The anatomy of a DQG certificate for dichlorine monoxide (Cl₂O), (14e, 9o)

The model geometry is C2v, with these bond lengths in Å: each Cl–O 1.71. Angle: Cl1–O–Cl2 112°. H is the Coulomb Hamiltonian of 14 electrons in the 9 natural orbitals of a ¹A₁ CASSCF/cc-pVTZ solution, with 14 inner orbitals (7 a₁, 1 a₂, 1 b₁, 5 b₂) kept full. This finite model is defined by its integrals in double precision, and its lower bounds say nothing about the continuum.

Orbitals (C2v labels; main atomic weights):
1 (b₁): π(Cl–O); Cl 3p 82%, O 2p 18%
2 (a₂): nonbonding π; Cl 3p 100%
3 (b₂): mainly s; Cl 3s 92%
4 (b₁): π*(Cl–O); O 2p 81%, Cl 3p 18%
5 (a₁): mainly s; O 2s 71%, Cl 3s 16%
6 (b₂): σ(Cl–O); O 2p 52%, Cl 3p 46%
7 (a₁): σ(Cl–O); O 2p 62%, Cl 3p 35%
8 (a₁): σ*(Cl–O); Cl 3p 53%, O 2p 28%
9 (b₂): σ*(Cl–O); Cl 3p 49%, O 2p 42%

The determinant Φ with occupations |222222200⟩ lies at −993.7739 hartree. E is H's lowest singlet eigenvalue, in millihartree (mEh) from there, and −E will be called the correlation energy. Which spin and symmetry blocks of the D, Q and G conditions carry the lower bound, and which squares hold its slack?

Energy bounds are rounded outwards (lower ones down, upper ones up). The gaps and percentages that follow come from the printed numbers, except the channels' shares in Φ and Ψ, which are rounded to add up to 100%.

⟨H⟩ is linear in the one- and two-electron density matrices (the moments), so its minimum under conditions that every state obeys is a lower bound, here certified in interval arithmetic. The minimizing moments are called the optimum. With annihilators a, occupations n = a†a and their total N, ⟨B†B⟩ ≥ 0 for any linear combination B of monomials aa (D), a†a† (Q) or a†a (G). For aaa (T1) or a†aa (T2), the three-electron terms cancel in ⟨B†B + BB†⟩ ≥ 0. T2′ is ⟨B†B + CC†⟩ ≥ 0, where C is of type a†aa and B adds single annihilators to it. The moments are spin-invariant, and obey the sum rules ⟨X(N − 14)⟩ = ⟨XS_z⟩ = 0 for X = 1 or a†a. So the 14 electrons form 28 singlet and 63 triplet pairs, and the 4 holes 3 and 3. The singlet operators are P(p,q) = (a_p↑a_q↓ + a_q↑a_p↓)/√2, P(p,p) = a_p↑a_p↓ and C(p,q) = (a†_p↑a_q↑ + a†_p↓a_q↓)/√2, and the triplets are represented by R(p,q) = a_p↑a_q↑ and M(p,q) = a†_p↑a_q↓. Each condition thus splits into a singlet and a triplet channel, which are matrices with a row for each operator.

Full CI (151 ¹A₁ functions) gives a state Ψ with the leading weights |222222200⟩ 0.940, |222221111⟩ 0.025, |222222020⟩ 0.015, |222220202⟩ 0.011, |222220220⟩ 0.0025, |222222002⟩ 0.0017 and occupations 2.000, 1.999, 1.999, 1.998, 1.997, 1.946, 1.939, 0.065, 0.057. Ψ proves E ≤ −84.393 and is numerically exact, so a lower bound's gap to that is its own slack. DQG gives E ≥ −88.04 in 0.4 s, a gap of 3.647 mEh, or 4.3% of the correlation energy.

The multipliers found write H − L = Σ w B†B, with L the bound and w ≥ 0 in mEh, up to the sum rules and the spin average. So in Φ the squares add up to −L = 88.04 mEh. These are the largest, with the leading terms of each normalized B (all such details are uncertified).
block | terms of B that annihilate Φ | its other terms | w | ⟨B†B⟩ in Φ | product
G singlet A₁ | 0.62 C(6,9) − 0.60 C(7,8) + 0.19 C(5,8) + … | −0.16 C(8,7) + 0.15 C(4,4) + 0.15 C(9,6) − 0.13 C(2,2) − 0.10 C(3,3) + … | 1151 | 0.047 | 54.1
G triplet A₁ | 0.59 M(6,9) − 0.56 M(7,8) − 0.36 M(4,4) + … | 0.12 M(8,7) − 0.11 M(9,6) + … | 431 | 0.025 | 10.8
Q singlet A₁ | 0.85 P†(5,5) + 0.40 P†(3,3) + 0.18 P†(4,4) + … | 0.06 P†(9,9) + 0.05 P†(8,8) | 1154 | 0.0063 | 7.27
G triplet B₂ | 0.52 M(6,8) − 0.45 M(5,9) + 0.39 M(3,7) + … | 0.07 M(9,7) − 0.06 M(8,6) + 0.02 M(9,5) + … | 363 | 0.0084 | 3.05
That is 85% of the sum.

In Ψ they add up to the gap, and the bound would be exact if every B annihilated Ψ. These are the largest there.
block | terms of B that annihilate Φ | its other terms | w | ⟨B†B⟩ in Ψ | product
G singlet A₁ | 0.62 C(6,9) − 0.60 C(7,8) + 0.19 C(5,8) + … | −0.16 C(8,7) + 0.15 C(4,4) + 0.15 C(9,6) − 0.13 C(2,2) − 0.10 C(3,3) + … | 1151 | 0.00061 | 0.702
G singlet B₂ | 0.46 C(3,5) + 0.40 C(5,6) + 0.39 C(8,9) + … | −0.03 C(8,6) + 0.02 C(9,7) + … | 870 | 0.00067 | 0.583
G singlet A₁ | 0.62 C(5,8) − 0.49 C(6,9) − 0.44 C(7,8) + … | 0.12 C(7,7) − 0.11 C(6,6) + 0.09 C(3,3) − 0.06 C(4,4) − 0.03 C(2,2) + … | 272 | 0.0011 | 0.299
G singlet B₂ | 0.63 C(6,8) − 0.51 C(7,9) + 0.36 C(3,5) + … | 0.04 C(8,6) − 0.04 C(9,7) | 456 | 0.00066 | 0.301
That is 52% of the sum.

Each channel's share of those two sums, over all its squares before rounding, and the bound without it:
channel | rows | in Φ | in Ψ | E ≥ without it | factor on the gap
D singlet | 45 | 3% | 1% | −88.97 | ×1.26
D triplet | 36 | < 1% | < 1% | −88.04 | ×1.00
Q singlet | 45 | 12% | 10% | −105.7 | ×5.84
Q triplet | 36 | < 1% | 13% | −90.39 | ×1.64
G singlet | 81 | 65% | 65% | −240.5 | ×42.8
G triplet | 81 | 20% | 11% | −92.06 | ×2.10

Without the G singlet, the optimum violates G, for example on orbitals 6, 7 [σ(Cl–O)] and 8, 9 [σ*(Cl–O)]. Take B₁ = a†₈↓a₇↓, B₂ = a†₉↓a₆↓ and B₃ = a†₇↑a₈↑.
rounded mean of | Ψ | optimum
B₁†B₁ = n₇↓(1−n₈↓) = n₇↓ − n₇↓n₈↓ | 0.963 | 0.909
B₂†B₂ = n₆↓(1−n₉↓) = n₆↓ − n₆↓n₉↓ | 0.966 | 0.909
B₃†B₃ = (1−n₇↑)n₈↑ = n₈↑ − n₇↑n₈↑ | 0.025 | 0.089
B₁†B₂ = a†₇↓a₈↓a†₉↓a₆↓ = −a†₇↓a†₉↓a₈↓a₆↓ | −0.020 | 0.000
B₁†B₃ = a†₇↓a₈↓a†₇↑a₈↑ = a†₇↑a†₇↓a₈↓a₈↑ | −0.122 | −0.284
B₂†B₃ = a†₆↓a₉↓a†₇↑a₈↑ = −a†₆↓a†₇↑a₉↓a₈↑ | 0.090 | 0.284
For B = B₁ − B₂ + 3B₃, the last column gives ⟨B†B⟩ = 0.909 + 0.909 + 9×0.089 − 2×0.000 − 6×0.284 − 6×0.284 = −0.789, against 0.922 in Ψ.

Without the Q singlet, the optimum violates Q, for example on orbitals 6 [σ(Cl–O)] and 9 [σ*(Cl–O)]. Take B₁ = a†₉↑a†₉↓ and B₂ = a†₆↑a†₆↓.
rounded mean of | Ψ | optimum
B₁†B₁ = (1−n₉↑)(1−n₉↓) = 1 − n₉↑ − n₉↓ + n₉↑n₉↓ | 0.959 | 0.946
B₂†B₂ = (1−n₆↑)(1−n₆↓) = 1 − n₆↑ − n₆↓ + n₆↑n₆↓ | 0.015 | 0.008
B₁†B₂ = a₉↓a₉↑a†₆↑a†₆↓ = a†₆↑a†₆↓a₉↓a₉↑ | −0.107 | −0.137
In the last column the cross term's size exceeds the Cauchy–Schwarz limit √(0.946×0.008) = 0.087. For B = B₁ + 5B₂, ⟨B†B⟩ = 0.946 + 25×0.008 − 10×0.137 = −0.224, against 0.264 in Ψ.

Without the G triplet, the optimum violates G, for example on orbitals 6, 7 [σ(Cl–O)]. Take B₁ = a†₇↑a₇↓ and B₂ = a†₆↑a₆↓.
rounded mean of | Ψ | optimum
B₁†B₁ = (1−n₇↑)n₇↓ = n₇↓ − n₇↑n₇↓ | 0.0126 | 0.0061
B₂†B₂ = (1−n₆↑)n₆↓ = n₆↓ − n₆↑n₆↓ | 0.0123 | 0.0058
B₁†B₂ = a†₇↓a₇↑a†₆↑a₆↓ = a†₆↑a†₇↓a₇↑a₆↓ | −0.0101 | −0.0092
In the last column the cross term's size exceeds the Cauchy–Schwarz limit √(0.0061×0.0058) = 0.0059. For B = B₁ + B₂, ⟨B†B⟩ = 0.0061 + 0.0058 − 2×0.0092 = −0.0065, against 0.0047 in Ψ.

Without the Q triplet, the optimum violates Q, for example on orbitals 6, 7 [σ(Cl–O)] and 8, 9 [σ*(Cl–O)]. Take B₁ = a†₇↑a†₈↑ and B₂ = a†₆↑a†₉↑.
rounded mean of | Ψ | optimum
B₁†B₁ = (1−n₇↑)(1−n₈↑) = 1 − n₇↑ − n₈↑ + n₇↑n₈↑ | 0.0051 | 0.0020
B₂†B₂ = (1−n₆↑)(1−n₉↑) = 1 − n₆↑ − n₉↑ + n₆↑n₉↑ | 0.0057 | 0.0006
B₁†B₂ = a₈↑a₇↑a†₆↑a†₉↑ = a†₆↑a†₉↑a₈↑a₇↑ | 0.0052 | 0.0039
In the last column the cross term's size exceeds the Cauchy–Schwarz limit √(0.0020×0.0006) = 0.0011. For B = B₁ − B₂, ⟨B†B⟩ = 0.0020 + 0.0006 − 2×0.0039 = −0.0052, against 0.0004 in Ψ.

Without the D singlet, the optimum violates D, for example on orbitals 7 [σ(Cl–O)] and 8, 9 [σ*(Cl–O)]. Take B₁ = a₇↓a₇↑, B₂ = a₈↓a₈↑ and B₃ = a₉↓a₉↑.
rounded mean of | Ψ | optimum
B₁†B₁ = n₇↑n₇↓ | 0.957 | 0.961
B₂†B₂ = n₈↑n₈↓ | 0.020 | 0.020
B₃†B₃ = n₉↑n₉↓ | 0.016 | 0.016
B₁†B₂ = a†₇↑a†₇↓a₈↓a₈↑ | −0.122 | −0.145
B₁†B₃ = a†₇↑a†₇↓a₉↓a₉↑ | −0.042 | −0.050
B₂†B₃ = a†₈↑a†₈↓a₉↓a₉↑ | 0.011 | −0.002
For B = B₁ + 5B₂ + 2B₃, the last column gives ⟨B†B⟩ = 0.961 + 25×0.020 + 4×0.016 − 10×0.145 − 4×0.050 − 20×0.002 = −0.165, against 0.353 in Ψ.

Dropping a single symmetry block of G gives these lower bounds, and factors on the gap.
symmetry | rows | singlet | triplet
A₁ | 23 | −240.0 (×42.7) | −91.34 (×1.90)
A₂ | 18 | −88.05 (×1.00) | −88.06 (×1.01)
B₁ | 18 | −88.06 (×1.01) | −88.06 (×1.01)
B₂ | 22 | −97.99 (×3.73) | −88.79 (×1.21)

Adding three-index channels to DQG, one at a time:
added | rows | E ≥ | gap closed | seconds
T1 doublet | 240 | −87.48 | 15% | 0.8
T1 quartet | 84 | −88.04 | 0% | 0.5
T2′ doublet | 738 | −84.681 | 92% | 5.7
T2′ quartet | 324 | −85.564 | 68% | 1.4
all four | 1386 | −84.677 | 92% | 7.0